Lehmann's bounds on two ¹Σ⁺ levels of LiH₂³⁺ (line with spacings R and 5R/4, R = 1.25 bohr)

Two electrons move in the continuum around fixed nuclei: H(1), H(2) and Li lie on a line in that order, with spacings R and 5R/4, where R = 1.25. In atomic units Ĥ = h₁ + h₂ + 1/r₁₂, with h = −∇²/2 − 1/r_H(1) − 1/r_H(2) − 3/r_Li. Energies omit the nuclear repulsion, 1/1.25 + 3/1.5625 + 3/2.8125 ≈ 3.787. The point group is C∞v, of whose rotations about the z axis only multiples of 45° are used to sort the states. In the sector ¹Σ⁺ (totally symmetric), the levels are E₀ ≤ E₁ ≤ …, with each multiplet counted once. Enclose the lowest few together.

Energy bounds are rounded outwards (lower ones and ρ down, upper ones up), and certified gaps are rounded up. The height above E₀ and its percentage come from the printed bounds.

The states of h below −0.607 are counted by the eigenvalues above 1 of its Birman–Schwinger kernel. Expanding that in 1950 Sturmians, with a bound on the rest, shows that eigenvalue number 30 is at most 0.985, so there are only 29: 9×σ + 6×π + 3×δ + φ. Gaussian orbitals |i⟩ approximate those, and 4×σ + 2×π more allow for correlation. Bounds on their residuals prove h ≥ Σ eᵢ|i⟩⟨i| − 0.607(1 − P), where P projects on all 37. These are the main ones used below, with their radius about the centre of charge, their mean inverse distance from each kind of centre (which shows where they sit) and their e:

orbital | √⟨r²⟩ | ⟨1/r_H(1)⟩ | ⟨1/r_H(2)⟩ | ⟨1/r_Li⟩ | e
1σ | 1.02 | 0.36 | 0.66 | 2.98 | −5.507
2σ | 1.33 | 0.82 | 1.38 | 0.71 | −2.867
3σ | 2.06 | 1.00 | 0.72 | 0.61 | −1.872
4σ | 2.3 | 0.35 | 0.43 | 0.80 | −1.775
5σ | 2.8 | 0.41 | 0.60 | 0.44 | −1.302
6σ | 3.7 | 0.42 | 0.40 | 0.40 | −0.934
7σ | 3.9 | 0.32 | 0.33 | 0.40 | −0.927

Without repulsion a configuration has its bare energy, the sum of its e. A state with an electron outside P is only known to lie above −5.507 − 0.607 = −6.114, a ceiling on every bound from these orbitals. Bazley's projection restores part of the repulsion: by Cauchy–Schwarz, 1/r₁₂ is at least the operator that is (Q r₁₂ Q)⁻¹ on a set Q of configurations and 0 elsewhere, so that replacement lowers every level.

Alone in Q, a configuration is lifted by 1/⟨r₁₂⟩, which is less than its true ⟨1/r₁₂⟩, while the others stay at their bare energies. The lowest few are:

sector | configuration | bare | ⟨r₁₂⟩ | bare + 1/⟨r₁₂⟩ | ⟨1/r₁₂⟩
¹Σ⁺ | (1σ)² | −5.507 − 5.507 = −11.014 | 0.7347 | −9.65 | 1.86
¹Σ⁺ | 1σ 2σ | −5.507 − 2.867 = −8.374 | 1.820 | −7.82 | 0.718
¹Σ⁺ | 1σ 3σ | −5.507 − 1.872 = −7.379 | 2.344 | −6.95 | 0.634
¹Σ⁺ | 1σ 4σ | −5.507 − 1.775 = −7.282 | 1.913 | −6.76 | 0.743
¹Σ⁺ | 1σ 5σ | −5.507 − 1.302 = −6.809 | 2.832 | −6.46 | 0.445
¹Σ⁺ | 1σ 6σ | −5.507 − 0.934 = −6.441 | 3.726 | −6.17 | 0.408
¹Σ⁺ | 1σ 7σ | −5.507 − 0.927 = −6.434 | 3.585 | −6.16 | 0.384

That projection supplies a ρ ≤ Eₙ. Take the lowest n Ritz functions ψ of K correlated Gaussians, with upper bounds λ and residuals r = (Ĥ − λ)ψ. If their matrix of (Ĥ − x)(Ĥ − ρ) has k negative eigenvalues, then at least k levels lie between x and ρ, so Eₙ₋ₖ > x. That is Lehmann's bound. Even with half its kinetic energy, h is certified to stay above −10.9. So with T the electrons' kinetic energy and any s > 0, Ĥ + c ≥ (T + s)/2 for c = 21.8 + s/2. Dividing the product by Ĥ + c gives a weighted bound, in which (ρ + c)μ takes the place of ‖r‖² when x is near λ, for a certified μ ≥ 2⟨r|(T + s)⁻¹|r⟩. For comparison, "one by one" estimates the gap from applying that to single functions from the top down, each taking as its ρ the better of the result for the level above and Bazley's bound on it.

¹Σ⁺ has 13·14/2 (σ⊗σ) + 8·9/2 (π⊗π) + 3·4/2 (δ⊗δ) + 1·2/2 (φ⊗φ) = 134 configurations. With Q made from the lowest orbitals:

orbitals | size of Q | E₀ ≥ | E₁ ≥ | E₂ ≥
1 | 1 | −9.653 | −8.374 | −7.379
2 | 3 | −9.638 | −7.807 | −7.379
4 | 4 | −9.634 | −7.806 | −7.379
5 | 7 | −9.630 | −7.782 | −7.282
8 | 13 | −9.599 | −7.779 | −6.893
13 | 22 | −9.596 | −7.776 | −6.891
18 | 47 | −9.585 | −7.772 | −6.870
29 | 73 | −9.583 | −7.771 | −6.869
32 | 106 | −9.513 | −7.755 | −6.834
37 | 134 | −9.449 | −7.745 | −6.829

Take n = 2, ρ = −6.829, s = 5 and c = 24.3. In brackets is each Ritz value's gap to its weighted lower bound, with both rounded outwards:

K | λ₀ | λ₁ | seconds
8 | −9.260 (0.940) | −7.621 (2.319) | 0.4
16 | −9.297 (0.171) | −7.694 (0.905) | 0.8
32 | −9.305 (0.049) | −7.717 (0.177) | 1.5
64 | −9.3077 (0.0052) | −7.721 (0.019) | 3.8
128 | −9.30801 (0.00040) | −7.7214 (0.0018) | 12
256 | −9.308033 (0.000029) | −7.72152 (0.00017) | 45

At K = 256, the certified gaps compare with the estimates from the matrix's diagonal alone:

level | ‖r‖²/(ρ − λ) | unweighted gap | μ(ρ + c)/(ρ − λ) | weighted gap | one by one
E₀ | 0.481/2.479033 ≈ 0.19 | 0.20 | 3.99×10⁻⁶·17.471/2.479033 ≈ 2.8×10⁻⁵ | 0.000029 | 4.2×10⁻⁵
E₁ | 0.393/0.89252 ≈ 0.44 | 0.44 | 8.45×10⁻⁶·17.471/0.89252 ≈ 0.00017 | 0.00017 | 0.00017

level | leading configurations (uncertified) | best enclosure | height above E₀
E₀ | (1σ)² 96% | [−9.308062, −9.308033] | —
E₁ | 1σ 2σ 92%, 1σ 3σ 5% | [−7.72169, −7.72152] | [1.586343, 1.586542] (±0.0063%)